Closed-walk bounds for the Γ-matrix Kitaev model on the bilayer kagome lattice, K = (1, 1)

Spins 3/2, each with five anticommuting Hermitian matrices Γ that square to 1, sit on the infinite bilayer kagome lattice. Its 2D cell has six sites (A1 to A6), and A2(0,1) is A2 shifted by (0,1) cells. Each cell's 15 bonds form two symmetry classes:
class 1, K₁ = 1: A1–A2, A1–A2(0,1), A1–A3, A1–A3(−1,1), A2–A3, A2–A3(−1,0), A4–A5, A4–A5(−1,1), A4–A6, A4–A6(0,1), A5–A6, A5–A6(1,0) (in a layer, making separate nets)
class 2, K₂ = 1: A1–A4, A2–A6, A3–A5 (rungs, making dimers)
A site uses a different Γ for each of its bonds in H = Σ K ΓᵢΓⱼ. Bound the ground-state energy per site, e, without assuming a flux sector.

Bounds are rounded outwards (lower ones down, upper ones up). Gaps come from the printed bounds.

Kitaev's mapping turns H into free Majorana fermions with conserved bond signs uᵢⱼ = −uⱼᵢ = ±1. For the best signs, e = −⟨|ε|⟩/2, averaged over the eigenvalues ε of Mᵢⱼ = iKuᵢⱼ. Row sums show |ε| ≤ 5. The moments μₙ = ⟨εⁿ⟩ count closed walks, and odd loops cancel against their reverses. Let w₁, w₂, w₃, w₄, w₅ be the mean product of iu around these loops, from −1 (π flux) to 1:
w₁: A1–A2–A6–A4, six squares a cell
w₂: A1–A2–A6–A4–A6(0,1)–A2(0,1), six hexagons a cell
w₃: A1–A3–A5–A4–A6(0,1)–A2(0,1), six hexagons a cell
w₄: A1–A2–A6–A4–A5–A3, six hexagons a cell
w₅: A1–A3–A2(1,0)–A1(1,0)–A3(0,1)–A2(0,1), two hexagons a cell
With ΣK² = 5 at A1,
  μ₂ = 5
  μ₄ = 45 + 8w₁
  μ₆ = 481 + 192w₁ + 12w₂ + 12w₃ + 12w₄ + 4w₅
  μ₈ = 5605 + 3552w₁ + 400w₂ + 400w₃ + 368w₄ + 128w₅ + 416v
where −1 ≤ v ≤ 1 averages the 156 further loops a cell that 8 steps can trace.

Cauchy–Schwarz gives e ≥ −√μ₂/2 ≥ −1.1181. An even polynomial that touches t = |ε| from above at 3/2 and 3 uses more:
  8019 + 6075t² − 432t⁴ + 16t⁶ − 13122t = (2t − 3)²(t − 3)²(99 + 36t + 4t²) ≥ 0.
Averaging gives 13122⟨|ε|⟩ ≤ 26650 − 384w₁ + 192w₂ + 192w₃ + 192w₄ + 64w₅, which is at most 27674, at w₁ = −1, w₂ = 1, w₃ = 1, w₄ = 1 and w₅ = 1. So e ≥ −13837/13122 > −1.0545.

For a trial sector, take u = 1 along each bond as listed, but −1 on A2–A3(−1,0), A5–A6(1,0), A1–A4, A1(0,1)–A2(0,2), A4(0,1)–A6(0,2) and A1(0,1)–A4(0,1), repeated by (1,0) and (1,−2). Then w₁ = −1, w₂ = 1, w₃ = 1, w₄ = 1 and w₅ = 1, and this sector has μ₄ = 37 and μ₆ = 329. Hölder's inequality gives e ≤ −√(μ₂³/μ₄)/2 ≤ −0.9190, and polynomials under |ε| of degree 8 and 60 give −1.0393 and −1.0515. An uncertified band sum is −1.0516.

Any even polynomial above |ε| on [0, 5] bounds e from below once every loop is given its worst flux. A linear program picks one of each degree, and Sturm's theorem checks it. The last two columns describe the uncertified optimum, and like the gap they use the loop relations.
degree | loop types | e ≥ | with loop relations | relative gap to −1.0515 | touches at t | w₁, w₂, w₃, w₄
2 | 0 | −1.1181 | −1.1181 | 6.3% | 2.2 | –
4 | 1 | −1.0911 | −1.0911 | 3.8% | 2.1, 5.0 | −1
6 | 5 | −1.0541 | −1.0541 | 0.25% | 1.5, 3.1 | −1, 1, 1, 1
8 | 20 | −1.0541 | −1.0536 | 0.20% | 1.5, 3.1, 5.0 | −1, 1, 1, 1
10 | 110 | −1.0541 | −1.0520 | 0.048% | 1.5, 2.4, 3.2 | −0.99, 1, 1, 1
The 1855 loop relations at degree 10 are among the linear inequalities that follow when two loops' signs fix that of a third.

The best lower bound is the table's entry for degree 10 with loop relations, from a separate polynomial that isn't printed. So −1.0520 ≤ e ≤ −1.0515. At degree 10 with the loop relations, w₁ ≥ −0.96 would force e ≥ −1.0511, so over 98% of those squares have π flux; and w₂ ≤ 0.96 would force e ≥ −1.0512, so over 98% of those hexagons have zero flux; and w₃ ≤ 0.96 would force e ≥ −1.0512, so over 98% of those hexagons have zero flux. Only w₁, w₂ and w₃ were tested in this way.